Testing the correlations of five spins 3/2

Let Cᵢⱼ = 4⟨Sᵢ·Sⱼ⟩, with ħ = 1. Does any state have these values?
  (a) C₁₂ = −1, C₁₃ = 0, C₁₄ = −7.5, C₁₅ = −9, C₂₃ = −1, C₂₄ = 0.5, C₂₅ = −4.5, C₃₄ = −9.5, C₃₅ = −3.5, C₄₅ = −1
  (b) C₁₂ = −3.2, C₁₃ = −0.8, C₁₄ = −5.6, C₁₅ = 2.3, C₂₃ = −12.1, C₂₄ = 3.1, C₂₅ = −12.1, C₃₄ = −12.1, C₃₅ = 6.6, C₄₅ = −10.2
  (c) C₁₂ = 7.6, C₁₃ = −11.1, C₁₄ = −3.2, C₁₅ = 3.7, C₂₃ = −9.1, C₂₄ = −8.2, C₂₅ = 1.2, C₃₄ = 0.2, C₃₅ = −4.2, C₄₅ = −10.1
  (d) C₁₂ = −11.1, C₁₃ = −3, C₁₄ = −2.5, C₁₅ = 3.1, C₂₃ = −1, C₂₄ = 0, C₂₅ = −8.1, C₃₄ = −12.5, C₃₅ = −2, C₄₅ = −0.5

(a) Each lies in a pair's range, [−15, 9]. The total spin S of a group fixes Σ Sᵢ·Sⱼ over its pairs at [S(S+1) − Σ s(s+1)]/2, and two groups with largest spins a ≥ b have a scalar product of at least −b(a + 1). So sums of C have floors, which the tables test on each group of sites.

For three sites, the sum over all pairs is at least 4·(3/4 − 3·(15/4))/2, at S = 1/2. The sum from each site in turn to the rest, such as C₁₂ + C₁₃, is at least 4·(−3/2)·4.
sites | all pairs ≥ −21 | each site with the rest ≥ −24
1 2 3 | −2 | −1, −2, −1
1 2 4 | −8 | −8.5, −0.5, −7
1 2 5 | −14.5 | −10, −5.5, −13.5
1 3 4 | −17 | −7.5, −9.5, −17
1 3 5 | −12.5 | −9, −3.5, −12.5
1 4 5 | −17.5 | −16.5, −8.5, −10
2 3 4 | −10 | −0.5, −10.5, −9
2 3 5 | −9 | −5.5, −4.5, −8
2 4 5 | −5 | −4, −0.5, −5.5
3 4 5 | −14 | −13, −10.5, −4.5

For four sites, the sum over all pairs is at least 4·(0 − 4·(15/4))/2, at S = 0. The sum from each site in turn to the rest, such as C₁₂ + C₁₃ + C₁₄, is at least 4·(−3/2)·(11/2). The three ways of splitting them into two pairs give sums such as C₁₃ + C₁₄ + C₂₃ + C₂₄, of at least 4·(−3)·4.
sites | all pairs ≥ −30 | each site with the rest ≥ −33 | two against two ≥ −48
1 2 3 4 | −18.5 | −8.5, −1.5, −10.5, −16.5 | −8, −19, −10
1 2 3 5 | −19 | −10, −6.5, −4.5, −17 | −14.5, −14.5, −9
1 2 4 5 | −22.5 | −17.5, −5, −8, −14.5 | −20.5, −10.5, −14
1 3 4 5 | −30.5 | −16.5, −13, −18, −13.5 | −29.5, −19.5, −12
2 3 4 5 | −19 | −5, −14, −10, −9 | −17, −16, −5

So no state has them: C₁₃ + C₁₄ + C₁₅ + C₃₄ + C₃₅ + C₄₅ = −7.5 − 9 − 9.5 − 3.5 − 1 = −30.5 is 1.7% beyond its floor.

(b) Each lies in a pair's range, [−15, 9].

sites | all pairs ≥ −21 | each site with the rest ≥ −24
1 2 3 | −16.1 | −4, −15.3, −12.9
1 2 4 | −5.7 | −8.8, −0.1, −2.5
1 2 5 | −13 | −0.9, −15.3, −9.8
1 3 4 | −18.5 | −6.4, −12.9, −17.7
1 3 5 | 8.1 | 1.5, 5.8, 8.9
1 4 5 | −13.5 | −3.3, −15.8, −7.9
2 3 4 | −21.1 | −9, −24.2, −9
2 3 5 | −17.6 | −24.2, −5.5, −5.5
2 4 5 | −19.2 | −9, −7.1, −22.3
3 4 5 | −15.7 | −5.5, −22.3, −3.6

So no state has them: C₂₃ + C₂₅ = −12.1 − 12.1 = −24.2 is 0.83% beyond its floor, and is one of three sums in this table that fail.

(c) Each lies in a pair's range, [−15, 9].

sites | all pairs ≥ −21 | each site with the rest ≥ −24
1 2 3 | −12.6 | −3.5, −1.5, −20.2
1 2 4 | −3.8 | 4.4, −0.6, −11.4
1 2 5 | 12.5 | 11.3, 8.8, 4.9
1 3 4 | −14.1 | −14.3, −10.9, −3
1 3 5 | −11.6 | −7.4, −15.3, −0.5
1 4 5 | −9.6 | 0.5, −13.3, −6.4
2 3 4 | −17.1 | −17.3, −8.9, −8
2 3 5 | −12.1 | −7.9, −13.3, −3
2 4 5 | −17.1 | −7, −18.3, −8.9
3 4 5 | −14.1 | −4, −9.9, −14.3

For four sites, the sum over all pairs is at least 4·(0 − 4·(15/4))/2, at S = 0. The sum from each site in turn to the rest, such as C₁₂ + C₁₃ + C₁₄, is at least 4·(−3/2)·(11/2). The three ways of splitting them into two pairs give sums such as C₁₃ + C₁₄ + C₂₃ + C₂₄, of at least 4·(−3)·4.
sites | all pairs ≥ −30 | each site with the rest ≥ −33 | two against two ≥ −48
1 2 3 4 | −23.8 | −6.7, −9.7, −20, −11.2 | −31.6, −4.5, −11.5
1 2 3 5 | −11.9 | 0.2, −0.3, −24.4, 0.7 | −15.3, −2, −6.5
1 2 4 5 | −9 | 8.1, 0.6, −21.5, −5.2 | −6.5, −7, −4.5
1 3 4 5 | −24.7 | −10.6, −15.1, −13.1, −10.6 | −3.5, −17.3, −28.6
2 3 4 5 | −30.2 | −16.1, −13.1, −18.1, −13.1 | −11, −17.8, −31.6

So no state has them: C₂₃ + C₂₄ + C₂₅ + C₃₄ + C₃₅ + C₄₅ = −9.1 − 8.2 + 1.2 + 0.2 − 4.2 − 10.1 = −30.2 is 0.67% beyond its floor.

(d) Each lies in a pair's range, [−15, 9].

sites | all pairs ≥ −21 | each site with the rest ≥ −24
1 2 3 | −15.1 | −14.1, −12.1, −4
1 2 4 | −13.6 | −13.6, −11.1, −2.5
1 2 5 | −16.1 | −8, −19.2, −5
1 3 4 | −18 | −5.5, −15.5, −15
1 3 5 | −1.9 | 0.1, −5, 1.1
1 4 5 | 0.1 | 0.6, −3, 2.6
2 3 4 | −13.5 | −1, −13.5, −12.5
2 3 5 | −11.1 | −9.1, −3, −10.1
2 4 5 | −8.6 | −8.1, −0.5, −8.6
3 4 5 | −15 | −14.5, −13, −2.5

sites | all pairs ≥ −30 | each site with the rest ≥ −33 | two against two ≥ −48
1 2 3 4 | −30.1 | −16.6, −12.1, −16.5, −15 | −6.5, −27.1, −26.6
1 2 3 5 | −22.1 | −11, −20.2, −6, −7 | −9, −11, −24.2
1 2 4 5 | −19.1 | −10.5, −19.2, −3, −5.5 | −7.5, −8.5, −22.2
1 3 4 5 | −17.4 | −2.4, −17.5, −15.5, 0.6 | −13.9, −12.9, −8
2 3 4 5 | −24.1 | −9.1, −15.5, −13, −10.6 | −22.6, −22.1, −3.5

So no state has them: C₁₂ + C₁₃ + C₁₄ + C₂₃ + C₂₄ + C₃₄ = −11.1 − 3 − 2.5 − 1 − 12.5 = −30.1 is 0.33% beyond its floor.